How strongly can an electron–hole liquid bind?

Electrons of charge −1 and principal masses 1, 1 and 20 neutralize holes of charge 1 and mass 2, in three dimensions, with Coulomb forces, in Hartree units. Both are fermions, whose numbers of flavours (spins and valleys, electrons first) are (1, 2), (1, 8), (2, 1), (4, 4) or (8, 8). We bound e, the least energy per hole over all numbers of particles.

The ratios of lower to upper bounds come from the printed numbers, and are rounded up.

Freeze one species, and let the other, with ν flavours and density ρ, move among them. By the Lieb–Thirring inequality its kinetic energy is at least K∫ρ^(5/3), with K = 0.3(6π²/(1.456ν))^(2/3)/m, where the geometric mean mass m is 2.715 for electrons and 2 for holes. Each step is rounded to the safe side.

Baxter's inequality bounds the whole Coulomb energy by −pΣ1/Dᵢ, Dᵢ being a moving particle's distance to the nearest frozen one, and p = 3. Add and subtract μ for each moving particle. Minimizing over ρ, the well (p/r − μ)₊ around each frozen particle costs at most w/√μ, with w = (π²/2)(0.6/K)^(3/2)p³. So e ≥ −μ − w/√μ.

Flavours | (1, 2) | (1, 8) | (2, 1) | (4, 4) | (8, 8)
electrons move: K | 1.306 | 1.306 | 0.8232 | 0.5186 | 0.3267
w | 41.50 | 41.50 | 82.91 | 165.9 | 331.7
best μ | 7.55 | 7.55 | 12.0 | 19.0 | 30.2
e ≥ | −22.7 | −22.7 | −36.0 | −57.1 | −90.6
holes move: K | 1.117 | 0.4434 | 1.773 | 0.7040 | 0.4434
w | 52.46 | 209.8 | 26.23 | 104.9 | 209.8
best μ | 8.83 | 22.2 | 5.56 | 14.0 | 22.2
e ≥ | −26.5 | −66.8 | −16.7 | −42.1 | −66.8

Thomas–Fermi theory keeps the screening. By Teller's theorem its molecules lie above their separate atoms. For an atom of charge z, any screened potential zχ(br)/r with χ(0) = 1 gives E ≥ −1.6π(0.6/K)^(3/2)z^(5/2)I/√b − z²bJ/2, with I = ∫χ^(5/2)dy/√y and J = ∫χ′²dy. The best b turns that into −cz^(7/3)/K.

χ(y) | I, a Beta function | J | c ≤
(1 − y)⁵, cut at 1 | B(1/2, 27/2) = 0.4869 | 25/9 | 2.298
(1 − y)⁷, cut at 1 | B(1/2, 37/2) = 0.4149 | 49/13 | 2.287
(1 + y)^(−4) | B(1/2, 19/2) = 0.5827 | 16/9 | 2.232
(1 + y)^(−9/2) | B(1/2, 43/4) = 0.5469 | 81/40 | 2.235

By the Lieb–Oxford inequality, exchange and correlation gain at most 1.64∫ρ^(4/3). A share x of the kinetic energy caps that at 1.64²/(4xK) for each moving particle. So e ≥ −a/(1 − x) − s/x, which at best is −(√a + √s)², with the atoms' a = 2.232/K and s = 0.6724/K. Finally, split H = (T₁ + θV) + (T₂ + (1 − θ)V) to use both kinetic energies. Bounds −A and −B go with the coupling's square, so e ≥ −θ²A − (1 − θ)²B, or −AB/(A + B) at best.

Flavours | (1, 2) | (1, 8) | (2, 1) | (4, 4) | (8, 8)
electrons move: a | 1.710 | 1.710 | 2.712 | 4.304 | 6.832
s | 0.5149 | 0.5149 | 0.8169 | 1.297 | 2.059
e ≥ | −4.11 | −4.11 | −6.51 | −10.4 | −16.4
holes move: a | 1.999 | 5.034 | 1.259 | 3.171 | 5.034
s | 0.6020 | 1.517 | 0.3793 | 0.9552 | 1.517
e ≥ | −4.80 | −12.1 | −3.03 | −7.61 | −12.1
electrons' θ, by Teller | 0.54 | 0.75 | 0.32 | 0.42 | 0.42
e ≥, both, by Baxter | −12.3 | −17.0 | −11.5 | −24.3 | −38.5
e ≥, both, by Teller | −2.22 | −3.07 | −2.07 | −4.40 | −6.97

From above, distant excitons with a spherical 1s orbital and the direction-averaged reduced mass 60/71 give e ≤ −0.4225. Fermi seas at hole density n give tn^(2/3) − un^(1/3), or −u²/(4t) at best.

Flavours | (1, 2) | (1, 8) | (2, 1) | (4, 4) | (8, 8)
t, kinetic | 3.115 | 2.249 | 3.337 | 1.571 | 0.9896
u, exchange | 1.518 | 1.244 | 1.549 | 1.077 | 0.8550
e ≤, seas | −0.184 | −0.172 | −0.179 | −0.184 | −0.184
best lower/best upper | 5.26 | 7.27 | 4.90 | 10.5 | 16.5

So the matter is stable, and its binding is known to within a factor that runs from 4.90 to 16.5.